Density-matrix conditions for a 10-site piece of the triangular lattice in the Hubbard model

The sites, with one orbital each, lie on a triangular grid:

   1       2
 3   4   5   6
       7   8   9
    10

The 15 nearest-neighbour bonds are 3–4–5–6, 7–8–9, 1–3, 1–4, 2–5, 2–6, 4–7, 5–7, 5–8, 6–8, 6–9 and 7–10. The Hamiltonian is H = −t Σ hᵢⱼ + U Σ nᵢ↑nᵢ↓, where hᵢⱼ = Σσ (c†ᵢσ cⱼσ + h.c.) hops along a bond. Here t = 1 and U = 4, so energies are in units of t.

We bound E₀, the lowest energy of this finite lattice model with 10 electrons and any spin, by minimizing ⟨H⟩ under conditions that every two-electron density matrix obeys. The dual solutions are verified in interval arithmetic.

Bounds are rounded outwards (lower ones down, upper ones up). Gaps, gains and their percentages come from the printed numbers.

The one-electron levels are −3.549, −2.089, −1.087, −0.638, 0.113, 1 (twice), 1.395, 1.757 and 2.098, so 10 free electrons close a shell below a gap of 0.887. The best determinant found, with Sᶻ = 1, gives E₀ ≤ −5.246 and a Lanczos vector of spin 0 over 63,504 determinants gives E₀ ≤ −6.628, a correlation energy of 1.382.

Averaged over spin rotations and the symmetry (1↔3), the one- and two-electron density matrices have 1883 distinct entries, which fix ⟨H⟩ and are tied by ⟨Σnᵢ⟩ = 10 and ⟨c†c(Σnᵢ − 10)⟩ = 0. Condition D asks for ⟨A†A⟩ ≥ 0 for every combination A of products cc, which gives blocks of 55 singlet and 45 triplet pairs. Alone, it lets all 45 electron pairs take the ground state of two electrons with the one-body terms divided by 9. That energy is at least −0.6845 for a singlet and −0.6266 for a triplet, so E₀ ≥ 45×(−0.6845) = −30.8025. This puts 8.82 electrons in one orbital.

Q does the same for c†c†, and G for c†c less a constant, with 100 charge and 100 spin operators. T1 and T2 ask for ⟨A†A + AA†⟩ ≥ 0 with A made of ccc or of c†cc, in which three-electron terms cancel. Here their terms lie on at most two sites or on one of the 26 connected triples. Symmetry splits the blocks further.

conditions | largest block | seconds | E₀ ≥ | gap/correlation energy
DQ | 46 | 2.6 | −9.555 | 212%
DG | 82 | 5.4 | −7.654 | 74%
DQG | 82 | 3.9 | −7.465 | 61%
DQG + T1 | 120 | 6.5 | −7.239 | 44%
DQG + T2 terms within a bond | 90 | 5.3 | −7.459 | 60%
DQG + T2 terms on any two sites | 228 | 8.4 | −7.283 | 47%
DQG + T1 + T2 | 369 | 28 | −7.012 | 28%

The optima found violate the missing conditions by these lowest eigenvalues, for A with a unit vector of coefficients over distinct products of spin orbitals.

optimum | Q (singlet, triplet) | G (charge, spin) | T1 (spin ½, 3/2) | T2 (spin ½, 3/2)
D | −3.7, −3.7 | −8.1, −35 | −3.6, −3.4 | −27, −28
DQ | imposed | −0.46, −0.51 | −0.12, −0.070 | −0.56, −0.53
DG | −0.072, −0.020 | imposed | −0.056, −0.020 | −0.072, −0.040
DQG | imposed | imposed | −0.054, −0.034 | −0.070, −0.048
DQG + T1 | imposed | imposed | imposed | −0.027, −0.034

A most violated T2 operator at the DQG optimum has 2%, 71% and 27% of its weight on one, two and three sites. Of the 0.453 that T1 and T2 gain together, T1 alone brings 50% and T2 within bonds 1%. Taking one block out of DQG lowers its unrounded bound by 0.339 for G's spin block, 0.142 for Q's singlets, 0.118 for D's singlets, 0.082 for G's charge block, 0.016 for Q's triplets and 0.002 for D's triplets. Some of the uncertified optimal moments compare with the symmetry-averaged trial state's as follows.

moment | DQ | DQG | all five | trial state
⟨n₁⟩ | 0.977 | 0.990 | 0.984 | 0.945
⟨n₂⟩ | 1.028 | 1.034 | 1.030 | 1.028
⟨n₄⟩ | 0.980 | 0.982 | 0.985 | 1.029
⟨n₅⟩ | 0.992 | 0.966 | 0.968 | 0.985
⟨n₆⟩ | 0.972 | 0.963 | 0.966 | 0.971
⟨n₁↑n₁↓⟩ | 0.038 | 0.075 | 0.084 | 0.072
⟨n₂↑n₂↓⟩ | 0.075 | 0.111 | 0.121 | 0.130
⟨n₄↑n₄↓⟩ | 0.053 | 0.094 | 0.117 | 0.144
⟨n₅↑n₅↓⟩ | 0.066 | 0.102 | 0.125 | 0.145
⟨n₆↑n₆↓⟩ | 0.055 | 0.095 | 0.114 | 0.123
⟨h₁₃⟩ | 1.204 | 0.950 | 0.982 | 1.367
⟨h₁₄⟩ | 0.688 | 0.709 | 0.689 | 0.476
⟨h₂₅⟩ | 0.843 | 0.862 | 0.862 | 0.672
⟨h₂₆⟩ | 1.145 | 0.943 | 0.984 | 1.238
⟨h₄₅⟩ | 0.882 | 0.767 | 0.876 | 1.158
⟨S₁·S₃⟩ | −0.914 | −0.338 | −0.312 | −0.555
⟨S₁·S₄⟩ | −0.325 | −0.169 | −0.130 | −0.020
⟨S₂·S₅⟩ | −0.372 | −0.198 | −0.190 | −0.095
⟨S₂·S₆⟩ | −0.703 | −0.249 | −0.264 | −0.401
natural occupation 4 | 1.840 | 1.728 | 1.718 | 1.737
natural occupation 5 | 1.399 | 1.152 | 1.205 | 1.620
natural occupation 6 | 0.375 | 0.515 | 0.493 | 0.322
natural occupation 7 | 0.330 | 0.513 | 0.477 | 0.261

As the electron number N varies, the first three rungs give these lower bounds.

N | best determinant | trial spin | E₀ ≤ | DQ | DG | DQG | last gap/correlation energy
6 | −10.058 | 1 | −10.841 | −12.108 | −11.160 | −11.107 | 34%
7 | −9.819 | 1/2 | −10.896 | −12.557 | −11.293 | −11.226 | 31%
8 | −8.862 | 0 | −10.262 | −12.514 | −10.833 | −10.747 | 35%
9 | −7.443 | 1/2 | −8.902 | −11.578 | −9.651 | −9.566 | 46%
10 | −5.246 | 0 | −6.628 | −9.555 | −7.654 | −7.465 | 61%
11 | −2.563 | 1/2 | −3.769 | −6.414 | −5.076 | −4.564 | 66%
12 | 0.547 | 1 | −0.447 | −2.358 | −1.962 | −0.996 | 55%